Local-energy lower bounds in the Pᵉ sector of charges −3, −2, +4 with masses 1, 2, 12

Particles 1, 2 and 3 have charges −3, −2, +4 and masses 1, 2, 12, and move in continuous space. With ħ = 1,
H = p₁²/2 + p₂²/4 + p₃²/24 − 12/r₁ − 8/r₂ + 6/r₁₂,
where r₁ and r₂ are measured from particle 3 and p₃ = −p₁ − p₂.
The Pᵉ sector has L = 1 and even parity. It has no s orbitals, so its continuum starts at E∞ = −16.61538461…, the 2p energy of the pair (1, 3), whose reduced mass is about 0.9231. Bound the bottom E₁ of its spectrum from below without knowing any higher level, with gaps relative to the binding energy B = E∞ − E₁.

Bounds and the final range are rounded outwards (lower ends down, upper ends up). Gaps come from the printed numbers.

Barta's inequality. Every function of the sector with L_z = 1 is A times a function of r₁, r₂, r₁₂, with wⱼ = xⱼ + iyⱼ and A = w₁z₂ − z₁w₂. Take φ = N exp(−S) with N = A, which needn't be normalizable. Writing ψ = φf gives ⟨H⟩ = ∫ |φ|² Σᵢ|∇ᵢf|²/(2mᵢ) + ⟨Hφ/φ⟩, so E₁ is at least the infimum of the local energy Hφ/φ = V + Σᵢ(ΔᵢS − |∇ᵢS|² + 2∇ᵢS·∇ᵢN/N)/(2mᵢ), as the kinetic energy annihilates N. The poles of the potential V cancel if S's slope in each distance is exactly that pair's reduced mass times its attraction, divided by 1 plus the order of N's zero where that pair meets, here (12/13) × 12/2, (12/7) × 8/2 and −(2/3) × 6/2. That gives S₀ = (72/13)r₁ + (48/7)r₂ − 2r₁₂ and, with θᵢ the angle at particle i,
Hφ/φ = −3033/91 + (144/13) cos θ₁ + (48/7) cos θ₂ − (288/91) cos θ₃.
This is least on a straight line, since a stationary triangle would need all three cosines' coefficients to share a strict sign. With particle 1, 2 or 3 in the middle it is −285/7, −2937/91 or −159/13, so E₁ ≥ −285/7. Dropping the repulsion and p₃² gives −34, which is better. From above, 126 Hylleraas terms give E₁ ≤ −19.8824, which sets the scale B ≈ 3.267.

Cubic corrections. Take S = S₀ + P/(ℓ² + r₁² + r₂²) with ℓ = 1, where the cubic P leaves those slopes unchanged wherever two particles meet. Hφ/φ is concave in P, so the best P solves a convex problem. Its terms were dropped one at a time, always the one least missed on a sample of triangles. The table admits them in the reverse order, and gives the best bound so far:
term added | E₁ ≥ | gap/B
r₂(r₁² − r₁₂²) | −285/7 | 6.4
r₁₂² | −34.8 | 4.6
r₁³ | −30.4 | 3.2
r₂³ | −29.06 | 2.8
r₁₂³ | −28.42 | 2.6
r₁(r₂² − r₁₂²) | −27.27 | 2.3
[r₁r₂(r₁ + r₂ − r₁₂) + r₁₂(r₁² + r₂²)/2] | −25.2 | 1.6
r₁² | −24.48 | 1.4
r₁₂(r₁² − r₂²) | −23.84 | 1.2
r₂² | −23.67 | 1.2
With all the terms, ℓ = 0.2 gives −24.48, ℓ = 0.5 gives −23.75 and ℓ = 3 gives −28.8.

Certificates. Clearing denominators turns Hφ/φ − E into a polynomial of degree 11, and its Bernstein coefficients are checked to be nonnegative on boxes of size and shape that cover all triangles, however large. With P's coefficients rounded, which can cost a little,
P = 0.8r₁₂² − 1.5r₂(r₁² − r₁₂²) proves E₁ ≥ −35.2;
P = 2r₁₂² − 2r₁³ − 2r₂³ − 0.22r₁₂³ − 0.95r₂(r₁² − r₁₂²) proves E₁ ≥ −28.64;
P = 1.63r₁² + 1.54r₁₂² − 4.4r₁³ − 5.43r₂³ − 2.01r₁₂³ − 3.07r₁(r₂² − r₁₂²) − 2.19r₂(r₁² − r₁₂²) − 1.44r₁₂(r₁² − r₂²) + 3.25[r₁r₂(r₁ + r₂ − r₁₂) + r₁₂(r₁² + r₂²)/2] proves E₁ ≥ −23.86. On a few triangles, the local energy of S₀ compares as follows with that for the last P, whose three parts use the unrounded slopes:
r₁, r₂, r₁₂ | Hφ/φ for S₀ | S's three slopes | V | terms linear in S | quadratic term | Hφ/φ
0.3, 1.5, 1.2 | −40.7 | 5.85, 1.66, 1.16 | −40.3 | 46.1 | −15.4 | −9.6
0.3, 1.5, 1.8 | −12.2 | 6.36, 2.87, −0.0243 | −42.0 | 47.7 | −22.6 | −16.9
0.6, 0.3, 0.3 | −32.3 | 4.00, 6.31, −0.870 | −26.7 | 28.0 | −22.2 | −20.9
0.6, 0.9, 1.2 | −18.9 | 5.06, 3.97, 0.285 | −23.9 | 20.1 | −19.6 | −23.4
0.6, 3, 3 | −25.8 | 6.19, 1.94, 0.630 | −20.6667 | 23.0492 | −23.2658 | −20.8833
0.9, 1.2, 1.5 | −21.2 | 4.35, 3.50, 0.547 | −16.0 | 11.3 | −16.2 | −20.9
1.2, 1.5, 0.3 | −40.7 | 5.14, 2.57, −0.747 | 4.7 | 5.2 | −20.7 | −10.8
1.5, 0.6, 1.2 | −27.3 | 1.18, 6.94, 0.164 | −16.3 | 14.0 | −15.3 | −17.6

What holds the cubic bound down at ℓ = 1. The dual optimum (uncertified) is a distribution over the triangles where Hφ/φ is least. Each row merges nearby triangles and shows the heaviest:
weight | r₁, r₂, r₁₂
65% | 0.534, 0.577, 0.892
13% | 0.211, 0.211, ≈ 0 (flat)
11% | 0.550, 0.066, 0.484 (flat)
5% | infinitely large, as ≈ 0 : 1.00 : 1.00 (flat)
5% | infinitely large, as 1.00 : 1.00 : ≈ 0 (flat)
1% | ≈ 0, 0.486, 0.486 (flat)
< 1% | all others

Higher degrees. Take S = S₀ + P/(ℓ² + r₁² + r₂²)ⁿ, with P of degree 2n + 1 and ℓ from a coarse scan:
n | coefficients | ℓ | E₁ ≥ | gap/B | seconds
1 | 10 | 1 | −23.67 | 1.2 | 0.6
2 | 40 | 0.7 | −20.399 | 0.16 | 4
3 | 98 | 0.5 | −19.9573 | 0.023 | 30
So −19.9573 ≤ E₁ ≤ −19.8824. The binding energy lies between 3.2670 and 3.3420.